Building a superpotential for a sum of two powers, one function at a time

In the continuum in three dimensions, H = −∇² + V(r) (ħ = 1, mass ½), with V(r) = r^(1/3) − 0.2/r. Bound the lowest level E with ℓ = 0 and with ℓ = 1 by factorizing H. Errors are relative to the kinetic energy.

Bounds are rounded outwards (lower ones down, upper ones up). Errors come from the printed numbers, unless stated otherwise.

For ℓ = 0 and any φ(r), let A = d/dr − 1/r + φ. On reduced radial functions H = A†A + L, where L = V + φ′ + 2φ/r − φ², so E ≥ inf L (Barta), as A†A ≥ 0. If the solution of Au = 0 has a finite norm and energy, it gives the upper bound ⟨L⟩. Maximizing inf L is a convex problem. Of 28 candidate terms, each step adds the one that does best and can be rounded and proved in interval arithmetic, with near ties going to the shorter formula. A few of the others, picked by rank, are compared with it, using unrounded and uncertified optima. The tables give each step's bounds, L at a few radii, and the time to round and prove the lower bound. Errors are measured from the middle of the node count's interval.

1. Alone, a constant leaves an error of 40%. Using 1/(10 + r) instead would make it 1.4 times as large, and using e^(−0.1r) instead would make it 1.5 times as large. With φ = 0.5, L = 0.8/r − 0.25 + r^(1/3) ≥ 1.409, tightest at r ≈ 1.9. Here u = r exp(−0.5r).
2. Adding 1/(5 + r) removes 97% of the error. That gain would be 96% as large with r e^(−0.1r), 88% with r/(100 + r²) and under 1% with 1/r. With φ = 1.22 − 5.25/(5 + r), L = 2.24/r − 1.4884 + r^(1/3) − 10.5/(r(5 + r)) + 12.81/(5 + r) − 22.3125/(5 + r)² ≥ 1.5151, tightest at r ≈ 1.3 and 3.8. Here u = r (5 + r)^(5.25) exp(−1.22r).
3. Adding e^(−2r) removes 73% of the error. That gain would be 75% as large with r/√(25 + r²), 40% with r/(4 + r²) and under 1% with 1/r. With φ = 1.215 − 5.239/(5 + r) − 0.0553e^(−2r), L = 2.23/r − 1.476225 + r^(1/3) − 10.478/(r(5 + r)) + 12.73077/(5 + r) − 22.208121/(5 + r)² − 0.1106e^(−2r)/r + 0.244979e^(−2r) − 0.5794334e^(−2r)/(5 + r) − 0.00305809e^(−4r) ≥ 1.51739, tightest at r ≈ 1.1 and 3.2.
4. Adding r e^(−0.04r²) removes 61% of the error. That gain would be 84% as large with r/(25 + r²). With φ = 1.244 − 5.38/(5 + r) − 0.0586e^(−2r) − 0.00475r e^(−0.04r²), φ′ = 5.38/(5 + r)² + 0.1172e^(−2r) + 0.00019(2r² − 25)e^(−0.04r²) and L ≥ 1.51791, tightest at r ≈ 0.29, 1.7 and 4.1.
5. Adding r e^(−0.01r²) removes 73% of the error. That gain would be 93% as large with r e^(−0.1r). With φ = 1.32 − 5.79/(5 + r) − 0.0481e^(−2r) − 0.0061r e^(−0.04r²) − 0.007939r e^(−0.01r²), φ′ = 5.79/(5 + r)² + 0.0962e^(−2r) + 0.000244(2r² − 25)e^(−0.04r²) + 0.00015878(r² − 50)e^(−0.01r²) and L ≥ 1.518153, tightest at r ≈ 0.59, 1.7 and 3.3.

A validated node count gives 1.518241467 < E < 1.518241468, with a kinetic energy near 0.275.
step | lower | error | upper | error | L(0.4) | L(1.3) | L(2.5) | L(4) | L(7) | time
1 | 1.409 | 40% | 1.540 | 7.9% | 2.487 | 1.457 | 1.427 | 1.537 | 1.777 | 7 ms
2 | 1.5151 | 1.1% | 1.518287 | 0.017% | 1.5943 | 1.5152 | 1.5161 | 1.5152 | 1.5321 | 30 ms
3 | 1.51739 | 0.31% | 1.518257 | 0.0056% | 1.51762 | 1.51743 | 1.51761 | 1.51803 | 1.5372 | 60 ms
4 | 1.51791 | 0.12% | 1.5182429 | 0.00052% | 1.51856 | 1.51811 | 1.51810 | 1.51792 | 1.52402 | 90 ms
5 | 1.518153 | 0.032% | 1.51824160 | 0.000048% | 1.518906 | 1.518175 | 1.518164 | 1.518160 | 1.518910 | 0.1 s

Refitting without one term multiplies the final unrounded error by 75 (a constant), 61 (1/(5 + r)), 22 (e^(−2r)), 9.0 (r e^(−0.04r²)) and 3.8 (r e^(−0.01r²)). At step 5 the dual optimum (uncertified), the lowest-energy distribution that these terms can't rule out, puts probabilities 0.08, 0.43, 0.36 and 0.13 at r ≈ 0.57, 1.8, 3.2 and 5.2. Its ⟨r⟩ ≈ 2.65 and ⟨V⟩ ≈ 1.24 compare with the true 2.65 and 1.24.

For ℓ = 1, L = V + φ′ + 4φ/r − φ².

1. Alone, a constant leaves an error of 24%. Using 1/(10 + r) instead would make it 1.6 times as large, and using e^(−0.1r) instead would make it 1.8 times as large. With φ = 0.5, L = 1.8/r − 0.25 + r^(1/3) ≥ 1.782, tightest at r ≈ 3.5. Here u = r² exp(−0.5r).
2. Adding e^(−0.2r) removes 97% of the error. That gain would be 99.9% as large with 1/(10 + r). With φ = 0.84 − 0.71e^(−0.2r), L = 3.16/r − 0.7056 + r^(1/3) − 2.84e^(−0.2r)/r + 1.3348e^(−0.2r) − 0.5041e^(−0.4r) ≥ 1.8502, tightest at r ≈ 4.9. Here u = r² exp(−0.84r − 3.55e^(−0.2r)).
3. Adding r e^(−0.01r²) removes 75% of the error. That gain would be 99.6% as large with r/(100 + r²). With φ = 1.008 − 0.889e^(−0.2r) − 0.02511r e^(−0.01r²), L = 3.832/r − 1.016064 + r^(1/3) − 0.12555e^(−0.01r²) + 0.05062176r e^(−0.01r²) + 0.0005022r²e^(−0.01r²) − 0.0006305121r²e^(−0.02r²) − 3.556e^(−0.2r)/r + 1.970024e^(−0.2r) − 0.04464558r e^(−0.01r(20 + r)) − 0.790321e^(−0.4r) ≥ 1.85204, tightest at r ≈ 2.2 and 4.8.

A validated node count gives 1.85263794 < E < 1.85263795, with a kinetic energy near 0.295.
step | lower | error | upper | error | L(1) | L(2.7) | L(4.2) | L(6.1) | L(9) | time
1 | 1.782 | 24% | 1.873 | 6.9% | 2.550 | 1.809 | 1.792 | 1.872 | 2.030 | 5 ms
2 | 1.8502 | 0.83% | 1.852733 | 0.032% | 1.8841 | 1.8509 | 1.8506 | 1.8523 | 1.8803 | 20 ms
3 | 1.85204 | 0.20% | 1.8526408 | 0.00097% | 1.8772 | 1.85228 | 1.85215 | 1.85253 | 1.85380 | 50 ms

At step 3 the dual optimum (uncertified), the lowest-energy distribution that these terms can't rule out, puts probabilities 0.267, 0.714 and 0.019 at r ≈ 2.18, 5.00 and 11.7. Its ⟨r⟩ ≈ 4.37 and ⟨V⟩ ≈ 1.56 compare with the true 4.38 and 1.56.

These factorizations alone put the excitation energy between 0.33379 and 0.33449.